Rydberg blockade on a 21-site patch of the Lieb lattice, at detuning Δ = 3

21 atoms sit on a square grid of spacing 1 (dots are empty):
  1  2  3  4  5
  6  .  7  .  8
  9 10 11 12 13
 14  . 15  . 16
 17 18 19 20 21
A radius of 1.6 blockades 40 pairs. No such pair may be doubly excited. In units of half the Rabi frequency, H = −Σ σˣᵢ − Δk on the allowed configurations, where k counts excited atoms and Δ = 3. Bound the lowest energy E₀.

Bounds, including those on Hψ/ψ, ⟨k⟩ and the cliques' levels, are rounded outwards (lower ones down, upper ones up). Widths come from the printed bounds.

Keeping the blockade only inside the cliques {1,2,6}, {3,4,7}, {5}, {8,12,13}, {9}, {10,11,15}, {14,17,18}, {16,20,21}, {19} enlarges the space, which can only lower the energy. Each clique is then a superatom whose drive grows as √size, with lowest level −(3 + √(9 + 4×3))/2 > −3.792 and −(3 + √(9 + 4×1))/2 > −3.303, so E₀ ≥ −6×3.792 − 3×3.303 = −32.661.

Off-diagonal elements are ≤ 0, so E₀ ≥ min Hψ/ψ for any ψ > 0 (Barta). The N(k) configurations with k excitations leave at most F(k) atoms free to be excited. Take ψ = 1.56ᵏ. Then Hψ/ψ (last column) is lowest for an excited set that leaves the most free:
k | N | such a set | its free atoms | F | −k/1.56 − 3k − 1.56F ≥
0 | 1 | {} | {1…21} | 21 | −32.76
1 | 21 | {1} | {3,4,5,7…21} | 18 | −31.73
2 | 170 | {1,3} | {5,8…21} | 15 | −30.69
3 | 684 | {1,3,5} | {9…21} | 13 | −31.21
4 | 1464 | {1,3,5,9} | {11,12,13,15…21} | 10 | −30.17
5 | 1654 | {1,3,5,9,17} | {11,12,13,15,16,19,20,21} | 8 | −30.69
6 | 930 | {1,3,5,9,11,13} | {17…21} | 5 | −29.65
7 | 242 | {1,3,5,9,11,13,17} | {19,20,21} | 3 | −30.17
8 | 27 | {1,3,5,9,11,13,17,19} | {21} | 1 | −30.69
9 | 1 | {1,3,5,9,11,13,17,19,21} | {} | 0 | −32.77
So this ψ gives E₀ ≥ −32.77. From above, ψ = 7.9ᵏ weights the rows by N×62.41ᵏ, mostly k = 7 (4.1%), k = 8 (28.9%) and k = 9 (66.7%). The unrounded weights give ⟨k⟩ ≥ 8.620, so E₀ ≤ −(3 + 2/7.9)⟨k⟩ ≤ −28.04.

Now let ψ be any function of k. Barta gives E₀ ≥ −30.67 if every ratio r(k) = ψ(k+1)/ψ(k) has F(k)r(k) ≤ 30.67 − 3k − k/r(k−1). Rounding each down:
  r(0) = 30.67/21 → 1.46
  r(1) = (30.67 − 3 − 1/1.46)/18 → 1.499
  r(2) = (30.67 − 6 − 2/1.499)/15 → 1.555
  r(3) = (30.67 − 9 − 3/1.555)/13 → 1.518
  r(4) = (30.67 − 12 − 4/1.518)/10 → 1.603
  r(5) = (30.67 − 15 − 5/1.603)/8 → 1.568
  r(6) = (30.67 − 18 − 6/1.568)/5 → 1.768
  r(7) = (30.67 − 21 − 7/1.768)/3 → 1.903
  r(8) = (30.67 − 24 − 8/1.903)/1 → 2.466
and finally 30.67 − 27 − 9/2.466 ≈ 0.020 ≥ 0. This is a tridiagonal eigenproblem with squared off-diagonals (k+1)F(k) = 21, 36, 45, 52, 50, 48, 35, 24, 9. Rayleigh's upper bound replaces F(k) by its mean (k+1)N(k+1)/N(k), giving 21, 2²×170/21 ≈ 32.4, 3²×684/170 ≈ 36.2, 4²×1464/684 ≈ 34.2, 5²×1654/1464 ≈ 28.2, 6²×930/1654 ≈ 20.2, 7²×242/930 ≈ 12.8, 8²×27/242 ≈ 7.14, 9²×1/27 ≈ 3.00.

Or each excited atom brings its own factor:
atoms | neighbours | factor | true occupation ≈
1, 5, 17, 21 | 1: {2,6} | 2.72 | 0.91
3, 9, 13, 19 | 3: {2,4,7} | 2.72 | 0.91
2, 4, 6, 8, 14, 16, 18, 20 | 2: {1,3,6,7} | 0.49 | 0.001
11 | 11: {7,10,12,15} | 2.72 | 0.91
7, 10, 12, 15 | 7: {2,3,4,10,11,12} | 0.49 | 0.001
Of the 5194 configurations, none is worse than the first of these three:
  none excited, all free: −9×2.72 − 12×0.49 ≥ −30.360
  {1,3,5,9,11,13,17,19,21} excited, none free: −27 − 9/2.72 ≥ −30.309
  {1,3,8,9,11,16,17,19} excited, none free: −24 − 6/2.72 − 2/0.49 ≥ −30.288
So E₀ ≥ −30.360, against −32.77 with one factor.

Barta's and Rayleigh's bounds, each optimized separately, with parameters counted after symmetry and widths relative to the 2.7504 that driving provably gains below −27:
  ψ(k), from the two tridiagonal eigenvalues (9 parameters): [−30.6641, −28.0768], 94%
  a factor per excited atom (5 parameters): [−30.3112, −29.7494], 20%
  × a function of k (13 parameters): [−29.8619, −29.7497], 4.1%
  × a factor per free atom (17 parameters, 0.5 s): [−29.7566, −29.7503], 0.23%
  × pair factors at distance 2 in the blockade graph (24 parameters, 0.5 s): [−29.7535, −29.7503], 0.12%
  eigenvector (all 5194 configurations): [−29.7505, −29.7504]

Eigenvectors also give E₀ ≥ −27.7122 at Δ = 2.75 and −31.8159 at 3.25. By concavity in Δ, the ground state's ⟨k⟩ lies between 4(29.7504 − 27.7122) = 8.1528 and 4(31.8159 − 29.7504) = 8.262. So a measurement finds the one maximum independent set with probability ≥ ⟨k⟩ − 8 ≥ 0.1528 (numerically 0.44).